Bounds on the lowest ²A₁ and ⁴E levels of LiH₃³⁺ (tall pyramid, R = 1.5 bohr)

Three electrons move in the continuum around fixed nuclei: H(1), H(2) and H(3) form an equilateral triangle of side R, and Li is 3R/2 from each of them, where R = 1.5. In atomic units Ĥ = h₁ + h₂ + h₃ + 1/r₁₂ + 1/r₁₃ + 1/r₂₃, with h = −∇²/2 − 3/r_Li − 1/r_H(1) − 1/r_H(2) − 1/r_H(3). Energies omit the nuclear repulsion, 3·1/1.5 + 3·3/2.25 = 6. The point group is C3v, with Li at (0, 0, 1.04), H(1) at (0.87, 0, −1.04), H(2) at (−0.43, 0.75, −1.04) and H(3) at (−0.43, −0.75, −1.04). In each of the sectors ²A₁ (totally symmetric) and ⁴E (transforming like x), the levels are E₀ ≤ E₁ ≤ …, with each multiplet counted once. Enclose E₀.

Bounds are rounded outwards (lower ones and ρ down, upper ones up). Percentage gaps come from the printed numbers.

The simplest bound unites the centres. With the hydrogen-like g_A = −∇²/2 − 6/r_A, h = (1/2)g_Li + (1/6)g_H(1) + (1/6)g_H(2) + (1/6)g_H(3), so dropping the repulsion and filling each g's shells gives at least −40.5 for doublets (1s² 2s) and −27 for quartets (1s 2s 2p). The states of h below −0.91 are counted by the eigenvalues above 1 of its Birman–Schwinger kernel. Expanding that in 2024 Sturmians, with a bound on the rest, shows that eigenvalue number 28 is at most 0.955, so there are only 27: 10×a₁ + 8×e + a₂. Gaussian orbitals |i⟩ approximate those, and 2×e + 2×a₁ more allow for correlation. Bounds on their residuals prove h ≥ Σ eᵢ|i⟩⟨i| − 0.91(1 − P), where P projects on all 33. These are the main ones used below, with their radius about the centre of charge, their mean inverse distance from each kind of centre (which shows where they sit) and their e:

orbital | √⟨r²⟩ | ⟨1/r_Li⟩ | ⟨1/r_H(1)⟩ | e
1a₁ | 1.16 | 2.99 | 0.45 | −5.845
2a₁ | 1.38 | 0.60 | 0.95 | −3.483
1e | 1.68 | 0.63 | 0.66 | −2.581
3a₁ | 1.75 | 0.76 | 0.66 | −2.244
4a₁ | 2.4 | 0.80 | 0.35 | −2.094
2e | 2.0 | 0.66 | 0.60 | −2.030
5a₁ | 2.8 | 0.43 | 0.47 | −1.652
3e | 2.5 | 0.43 | 0.46 | −1.586
4e | 3.3 | 0.38 | 0.36 | −1.359
1a₂ | 3.6 | 0.31 | 0.32 | −1.019

Without repulsion a configuration has its bare energy, the sum of its e. Bazley's projection restores part of the repulsion: by Cauchy–Schwarz, 1/r₁₂ is at least the operator that is (Q r₁₂ Q)⁻¹ on a set Q of orbital pairs and 0 elsewhere. One use of it is to split Ĥ into pairs, as half the sum of hᵢ + hⱼ + 2/rᵢⱼ. Each term is then above −8.331 (³A₁) as a triplet and −8.802 (¹A₁) as a singlet. That gives (3/4)(−8.331 − 8.802) ≥ −12.850 for doublets, which have on average 3/2 pairs of each kind, and (3/2)(−8.331) ≥ −12.497 for quartets, whose three pairs are all triplets. With the three projected repulsions kept together, a state with an electron outside P is only known to lie above the other two electrons' bound plus that electron's −0.91. That is a ceiling on the bounds, at −10.139 − 0.91 = −11.049 for doublets and −8.814 − 0.91 = −9.724 for quartets. With all pairs in Q, the sectors with the lowest bounds are:

sector | lowest configuration | bare | configurations | E₀ ≥
²A₁ | (1a₁)² 2a₁ | −5.845 − 5.845 − 3.483 = −15.173 | 2214 | −12.605
²E | (1a₁)² 1e | −5.845 − 5.845 − 2.581 = −14.271 | 3990 | −11.719
²A₂ | (1a₁)² 1a₂ | −5.845 − 5.845 − 1.019 = −12.709 | 1774 | ceiling
⁴E | 1a₁ 2a₁ 1e | −5.845 − 3.483 − 2.581 = −11.909 | 1815 | −10.372
⁴A₁ | 1a₁ 2a₁ 3a₁ | −5.845 − 3.483 − 2.244 = −11.572 | 935 | −10.032
⁴A₂ | 1a₁ (1e)² | −5.845 − 2.581 − 2.581 = −11.007 | 891 | ceiling

The next bare energies in ²A₁ are (1a₁)² 3a₁ at −13.934, (1a₁)² 4a₁ at −13.784 and (1a₁)² 5a₁ at −13.342. The next bare energies in ⁴E are 1a₁ 2a₁ 2e at −11.358, 1a₁ 2a₁ 3e at −10.914 and 1a₁ 2a₁ 4e at −10.687. With Q limited to pairs of the lowest orbitals (21 s in all), the ceiling and the first two levels' bounds are:

orbitals | ²A₁ ceiling | E₀ ≥ | E₁ ≥ | ⁴E ceiling | E₀ ≥ | E₁ ≥
2 | −11.228 | −12.826 | −12.563 | −9.758 | −11.430 | −10.879
4 | −11.227 | −12.824 | −12.562 | −9.758 | −10.879 | −10.462
5 | −11.213 | −12.790 | −12.398 | −9.740 | −10.861 | −10.447
8 | −11.187 | −12.762 | −11.930 | −9.737 | −10.417 | −10.414
13 | −11.182 | −12.753 | −11.573 | −9.734 | −10.398 | −10.023
18 | −11.170 | −12.736 | −11.459 | −9.731 | −10.394 | −9.950
27 | −11.167 | −12.732 | −11.456 | −9.731 | −10.389 | −9.883
30 | −11.138 | −12.694 | −11.413 | −9.727 | −10.380 | −9.877
33 | −11.049 | −12.605 | −11.322 | −9.724 | −10.372 | −9.863

For a normalized ψ of K symmetrized correlated Gaussians, λ = ⟨Ĥ⟩ is an upper bound and r = (Ĥ − λ)ψ is the residual. If λ < ρ ≤ E₁, then (Ĥ − E₀)(Ĥ − ρ) ≥ 0, which gives Temple's E₀ ≥ λ − ‖r‖²/(ρ − λ). Even with half its kinetic energy, h is certified to stay above −11.9. So with T the electrons' kinetic energy and any s > 0, Ĥ + c ≥ (T + s)/2 for c = 35.7 + s/2. Dividing the product by Ĥ + c discounts the residual's short wavelengths, and gives the weighted bound E₀ ≥ λ − μ(ρ + c)/(ρ − λ) for a certified μ ≥ 2⟨r|(T + s)⁻¹|r⟩. Both norms are rounded up far enough to cover the rounding of λ.

²A₁ has ρ = −11.322, s = 10 and c = 40.7:

K | λ | ‖r‖² | μ | Temple's bound | weighted bound | seconds
2 | −12.180 | 36.8 | 0.406 | −55.1 | −26.082 | 0.2
4 | −12.336 | 26.1 | 0.163 | −38.1 | −17.059 | 0.5
8 | −12.401 | 19.2 | 0.0544 | −30.2 | −13.883 | 1.3
16 | −12.424 | 10.8 | 0.0174 | −22.23 | −12.888 | 4.3
32 | −12.431 | 5.57 | 0.00485 | −17.46 | −12.560 | 13
64 | −12.4338 | 3.10 | 0.00113 | −15.23 | −12.4637 | 46
128 | −12.43429 | 1.33 | 0.000224 | −13.64 | −12.44021 | 170

In the last row ρ − λ = 1.11229, so the weighted bound subtracts 0.000224·29.378/1.11229 ≤ 0.00592.

⁴E has ρ = −9.863, s = 10 and c = 40.7:

K | λ | ‖r‖² | μ | Temple's bound | weighted bound | seconds
2 | −10.081 | 24.6 | 0.340 | −123.0 | −58.176 | 0.2
4 | −10.243 | 17.5 | 0.111 | −56.3 | −19.251 | 0.4
8 | −10.297 | 12.0 | 0.0528 | −38.0 | −14.049 | 1
16 | −10.327 | 7.59 | 0.0227 | −26.7 | −11.836 | 3.3
32 | −10.338 | 4.61 | 0.00845 | −20.05 | −10.887 | 12
64 | −10.343 | 2.83 | 0.00263 | −16.24 | −10.512 | 41
128 | −10.3441 | 1.76 | 0.000725 | −14.01 | −10.3906 | 180

In the last row ρ − λ = 0.4811, so the weighted bound subtracts 0.000725·30.837/0.4811 ≤ 0.0465.

Here are the lower bounds together. In brackets is each one's gap to the best upper bound, relative to the ionization energy (the ion's ground energy, from a separate trial function, less this level's upper bound: −9.986 + 12.434 = 2.448 for ²A₁) and the mean electron repulsion (1.467 for ⁴E).

method | ²A₁ | ⁴E
united centres | −40.5 (1146%) | −27 (1135%)
bare | −15.173 (112%) | −11.909 (107%)
pairs | −12.850 (17%) | −12.497 (147%)
Bazley, 33 orbitals | −12.605 (7.0%) | −10.372 (1.9%)
Temple | −13.64 (49%) | −14.01 (250%)
weighted | −12.44021 (0.24%) | −10.3906 (3.2%)
E₀ ∈ | [−12.44021, −12.43429] | [−10.372, −10.3441]

⁴E − ²A₁ is in [2.06229, 2.09611], and the first row whose bound on ⁴E proves that order is "bare". Adding 6 for the centres puts ²A₁ above −6.441, at least 1.281 above separated ground-state Li⁺ + H + H⁺ + H⁺ (at most −(3 − 5/16)² − 1/2 ≤ −7.722, by a screened 1s² trial function). Adding 6 for the centres puts ⁴E above −4.372, at least 1.128 above separated ground-state Li²⁺ + H + H + H⁺ (−9/2 − 1/2 − 1/2 = −5.5). The lowest doublet is ²A₁, as the same methods give ²E ≥ −11.719 and at least −11.049 in every other sector. The lowest quartet is ⁴E, as the same methods give ⁴A₁ ≥ −10.032 and at least −9.724 in every other sector. The last trial functions have these means, which are not bounds (Σ runs over the electrons or their pairs, and equivalent centres are averaged):

state | kinetic energy | r₁₂ | Σ1/rᵢⱼ | Σ1/r_Li | Σ1/r_H(1)
²A₁ | 8.260 | 1.84 | 2.514 | 5.851 | 1.885
⁴E | 6.485 | 2.31 | 1.467 | 4.023 | 2.076